Weighted clusters for a compass-type model on the rhombus-decorated square lattice

Spins 1/2 with Pauli matrices σ = (X, Y, Z) sit on the infinite square lattice with every bond replaced by two paths of two bonds. Its 2D cell has five sites (A, B1 to B4), and B1(0,1) is B1 shifted by (0,1) cells. Each cell's eight bonds are equivalent, with K = 1: x-bonds A–B1(0,1), A–B2(−1,0), A–B3, A–B4(1,0); y-bonds A–B1, A–B2, A–B3(0,1), A–B4.
H = Σ K σᵞᵢσᵞⱼ counts each bond once. Here γ is the bond's own axis. Bound the ground-state energy per site, e.

Bounds are rounded outwards (lower ones down, upper ones up). Gaps and percentages come from the printed numbers.

Let k be the mean of ⟨σᵞσᵞ⟩ over the bonds. Then e = 1.6 k. A symmetry that permutes the bonds' axes permutes X, Y and Z with them, by a rotation that includes time reversal if the permutation is odd. A site's half of its bonds splits by axis into anticommuting sums, with norms (2, 2) at A and (0.5, 0.5) at B1. Their squares add, so e ≥ −(1/5)√(2² + 2²) − (4/5)√(0.5² + 0.5²) ≥ −1.1314.

Any state bounds e from above. These repeat a unit along the given cell vectors, perhaps with commuting or disjoint gates on top, so that interval arithmetic can evaluate them on the infinite lattice.
optimized unit | repeated by | e ≤
five unentangled spins | (1,0) (0,1) | −0.8 + 10⁻⁶
five spins with 8 commuting gates exp(−iθSᶻSᶻ), one a bond, in local axes | (1,0) (0,1) | −0.8827
one 15-site cluster | (1,2) (1,−1) | −0.8756
one 15-site cluster joined by three 4-site gates | (1,2) (1,−1) | −0.8939

For Anderson's cluster bound, spread one cell's total coupling, 8 for k, over the matching terms in a cluster, to make an operator W. Averaged over its symmetry copies, ⟨W⟩ = 5e in the ground state, so e ≥ λ/5 for its lowest eigenvalue λ. The weights can be tuned, and other terms added with weights that cancel over equivalent places, since neither changes that average. These are six of 50 clusters tried with tuned weights, each the best trade-off of bound and simplicity in its size range, except IV, picked as a weaker contrast:
I, B1 with its two neighbours and two further sites: B1, A, A(0,−1), B1(0,1), B1(0,−1)
II, a bond with five of its eight neighbours: A, B1(0,1), B3(0,1), A(0,1), B2(−1,0), B2, B1
III, a bond with six of its eight neighbours and one further site: A, B1(0,1), B3(0,1), A(0,1), B2(−1,0), B2, B1, B4(1,0), A(1,0)
IV, A with its eight neighbours: A, B1, B2, B3, B4, B1(0,1), B2(−1,0), B3(0,1), B4(1,0)
V, a bond with seven of its eight neighbours and two further sites: A, B1(0,1), B3(0,1), A(0,1), B2(−1,0), B2, B1, B4, B4(1,0), A(−1,0), A(1,0)
VI, A with its eight neighbours and four further sites: A, B1, B2, B3, B4, B1(0,1), B2(−1,0), B3(0,1), B4(1,0), A(1,0), A(−1,0), A(0,1), A(0,−1)

The table has certified lower bounds on e, with the number of free weights in brackets. The gap is from a row's best bound to the best trial state's energy, relative to that energy's magnitude, 0.8939.
cluster | sites | bonds | equal weights | tuned weights | added pair terms | added four-site terms | gap | seconds
I | 5 | 4 | −1.0929 | −1.0667 (1) | −1.0667 (4) | none free | 19% | <0.1
II | 7 | 7 | −1.0542 | −1.0169 (6) | −0.9986 (32) | not run | 12% | 0.2
III | 9 | 10 | −0.9898 | −0.9780 (4) | −0.9780 (23) | not run | 9.4% | 0.2
IV | 9 | 8 | −1.1314 | none free | none free | none free | 27% | <0.1
V | 11 | 13 | −1.0000 | −0.9651 (12) | −0.9633 (128) | not run | 7.8% | 10
VI | 13 | 16 | −0.9669 | −0.9485 (1) | −0.9485 (3) | not run | 6.1% | 4
On VI, tuned weights close 25% of the gap from −0.9669 and added pair terms none. The 7 sites of II beat the 9 of IV by 0.1328.

Number the sites of VI from 1 to 13. Each row's terms share its weight evenly.
for | terms | equal weight | mean in a ground state of that W | tuned weight
k | 1–2, 1–3, 1–4, 1–5, 1–6, 1–7, 1–8, 1–9 | 4 | −0.543 | 5.3
k | 2–13, 3–10, 4–13, 5–11, 6–12, 7–11, 8–12, 9–10 | 4 | −0.665 | 2.7
Equal weights let k be −0.665 on 2–13 but −0.543 on the equivalent 1–2. Tuning gives these two terms the weights 0.34 and 0.66, and both means become −0.593 in a mixture of the tuned W's lowest states. With these rounded weights, interval Cholesky factorization proves W ≥ −4.7422, so e ≥ −0.9485.

So −0.9485 ≤ e ≤ −0.8939, which is 0.0939 to 0.1485 below the unentangled state's −0.8. Diagonalizing 10 sites with periods (1,1) (1,−1) gives an uncertified −0.9129.